The best shape of cluster for the Hubbard model on the rectangular lattice at n = 1

Spin-½ electrons move on an infinite two-dimensional lattice. The bond vectors, in the lattice basis, are of two types:
  α (chains): (1,0), with t = 1
  β (between chains): (0,1), with t = 0.3
Each site has four bonds.

  H = −Σ_bonds t T_ij + Σ_sites (U/2) q_i²,

with T_ij = Σ_σ (c†_iσ c_jσ + h.c.) and q_i = n_i − 1. Here U = 4. There is n = 1 electron per site, and e is the ground-state energy per site.

Which of these clusters of six sites gives the highest lower bound on e? Sites are named by position, so 10 is the site at (1,0).
  (a) 00 01 02 03 04 10
  (b) 01 02 03 04 10 11
  (c) 01 02 03 10 11 20
  (d) 00 01 02 11 21 31
  (e) 01 10 11 12 21 31
  (f) 01 10 11 20 30 40
  (g) 01 10 11 20 21 30
  (h) 01 10 11 20 21 31
  (i) 00 01 10 11 20 21

Bounds are rounded outwards (lower ones down, upper ones up). Gaps come from the printed numbers.

Averaging a ground state over the lattice's symmetries keeps its energy and gives equivalent terms equal means. So if a cluster operator h has the same total coefficient, for each type of term, as one cell of H, then e = ⟨h⟩, which is at least the lowest level λ of h over all sectors of particle number and Sᶻ. Particle–hole symmetry makes a chemical potential unnecessary. A cluster's means refer to the lowest state of h, or to a mixture if there are several. A cell has one α bond and one β bond, so with the sites numbered as listed, equal weights are:
cluster | bonds | shape | weight of a bond (α, β) | of a site
(a) | α 16, β 12 23 34 45 | path | 1, 1/4 | 1/6
(b) | α 16, β 12 23 34 56 | path | 1, 1/4 | 1/6
(c) | α 15 46, β 12 23 45 | path | 1/2, 1/3 | 1/6
(d) | α 24 45 56, β 12 23 | tree | 1/3, 1/2 | 1/6
(e) | α 13 35 56, β 23 34 | tree | 1/3, 1/2 | 1/6
(f) | α 13 24 45 56, β 23 | path | 1/4, 1 | 1/6
(g) | α 13 24 35 46, β 23 45 | 4-ring, two dangling sites | 1/4, 1/2 | 1/6
(h) | α 13 24 35 56, β 23 45 | 4-ring, two dangling sites | 1/4, 1/2 | 1/6
(i) | α 13 24 35 46, β 12 34 56 | two 4-rings | 1/4, 1/3 | 1/6

Upper bounds come from trial states. Uncorrelated sites, filled at random so as to minimize just the on-site terms, have energy 0. A Hartree–Fock state in a doubled cell (local spins up to 0.38, hardly any net spin) gives e ≤ −0.4982. Separate strips holding 3/4 of the bonds, in matrix-product states of bond dimension 120, give e ≤ −0.5806. A gap is the distance from a lower bound to −0.5806, relative to the energy 0.5806 gained over the uncorrelated sites.

N lists the particle numbers in one optimal mixture, with uncertified probabilities.
cluster | equal weights | optimized weights | gap | N | seconds
(a) | −1.7746 | −1.3062 | 125% | 2 (0.006), 3 (0.069), 4 (0.047), 5 (0.083), 6 (0.600), 7 (0.074), 8 (0.048), 9 (0.067), 10 (0.006) | 0.6
(b) | −1.7509 | −1.3012 | 124% | 4 (0.016), 5 (0.118), 6 (0.518), 7 (0.332), 8 (0.016) | 0.8
(c) | −1.5171 | −1.2754 | 120% | 4 (0.040), 5 (0.144), 6 (0.631), 7 (0.144), 8 (0.041) | 0.5
(d) | −1.0335 | −0.8564 | 48% | 5 (0.07), 6 (0.86), 7 (0.07) | 0.4
(e) | −1.0204 | −0.7509 | 29% | 5 (0.09), 6 (0.82), 7 (0.09) | 0.4
(f) | −1.0388 | −0.9464 | 63% | 6 | 0.4
(g) | −0.8491 | −0.7736 | 33% | 6 | 0.3
(h) | −0.9435 | −0.7735 | 33% | 6 | 0.3
(i) | −0.8721 | −0.7899 | 36% | 6 | 0.2

Cluster (e) is best after optimization, while with equal weights (g) is best. More bonds do not settle it: (i) has 7, against 5 in (e). Reweighting helps (a) most, by 0.4684.

The weights of (a) round to
  h = −T_16 − 0.3 T_12 + 1.35 q_1² + 0.65 q_6².
With 0, 1, 2, … electrons the lowest levels are about 2.00, −0.09, −1.304, −1.307, −1.307, −1.307, −1.307, −1.307, −1.307, −1.307, −1.304, −0.09, 2.00. The proved minimum gives e ≥ −1.3070. A separate certificate, not shown, has less rounded coefficients, and its own minimum over all particle numbers gives −1.3062.

The weights of (h) round to
  h = −0.47(T_13 + T_56)/2 − 0.03 T_24 − 0.5 T_35 − 0.3(T_23 + T_45)/2 + 0.22(q_1² + q_6²)/2 + 0.05(q_2² + q_4²)/2 + 1.73(q_3² + q_5²)/2.
The levels are about 2.00, 0.58, −0.36, −0.55, −0.70, −0.743, −0.774, −0.743, −0.70, −0.55, −0.36, 0.58, 2.00. The proved minimum gives e ≥ −0.7738. A separate certificate with less rounded coefficients gives −0.7735.

For (e), h is the sum over rows of the coefficient times the average of the operators.
operators | equal share | mean at equal shares (uncertified) | optimized coefficient, rounded
T_ij on α bonds, total −1:
  T_13 | 1/3 | 1.53 | −0.42
  T_35 | 1/3 | 0.80 | −0.5
  T_56 | 1/3 | 1.64 | −0.08
q_i², total 2:
  q_1² | 1/6 | 0.27 | 0.14
  q_2², q_4² | 1/3 | 0.04 | 0
  q_3² | 1/6 | 0.35 | 1.39
  q_5² | 1/6 | 0.33 | 0.46
  q_6² | 1/6 | 0.28 | 0.01
The terms that leave no choice add −0.3(T_23 + T_34)/2.
The levels are about 2.00, 0.27, −0.54, −0.70, −0.745, −0.751, −0.751, −0.751, −0.745, −0.70, −0.54, 0.27, 2.00. The proved minimum gives e ≥ −0.7511. A separate certificate with less rounded coefficients gives −0.7509. Equal weights let ⟨T_56⟩ exceed ⟨T_35⟩ by 0.84, and the optimum brings both to about 1.12.

The gap 0.1703 of (e) splits among the terms of H by the difference of their uncertified means:
term | coefficient per site | mean in the bound | in the best trial state | part of the gap
T_ij on α bonds | −1 | 1.1163 | 0.9633 | 0.153
T_ij on β bonds | −0.3 | 0.4315 | 0.0653 | 0.110
q_i² | 2 | 0.2474 | 0.2011 | −0.093

Two shapes can share H, each adding its own λ. Pairing (e) with (a), (b), (c), (d), (f), (g), (h) or (i) gains nothing at this precision.

Result: −0.7509 ≤ e ≤ −0.5806, a gap of 29%. The lower bound comes from the separate certificate for cluster (e). The best mean-field energy found, −0.4982, is too high by 0.0824 to 0.2527.

With U tripled, the optimized bounds become (a) −0.6344, (b) −0.6285, (c) −0.6219, (d) −0.3403, (e) −0.2783, (f) −0.3892, (g) −0.3016, (h) −0.2861 and (i) −0.3009, so the lead is unchanged.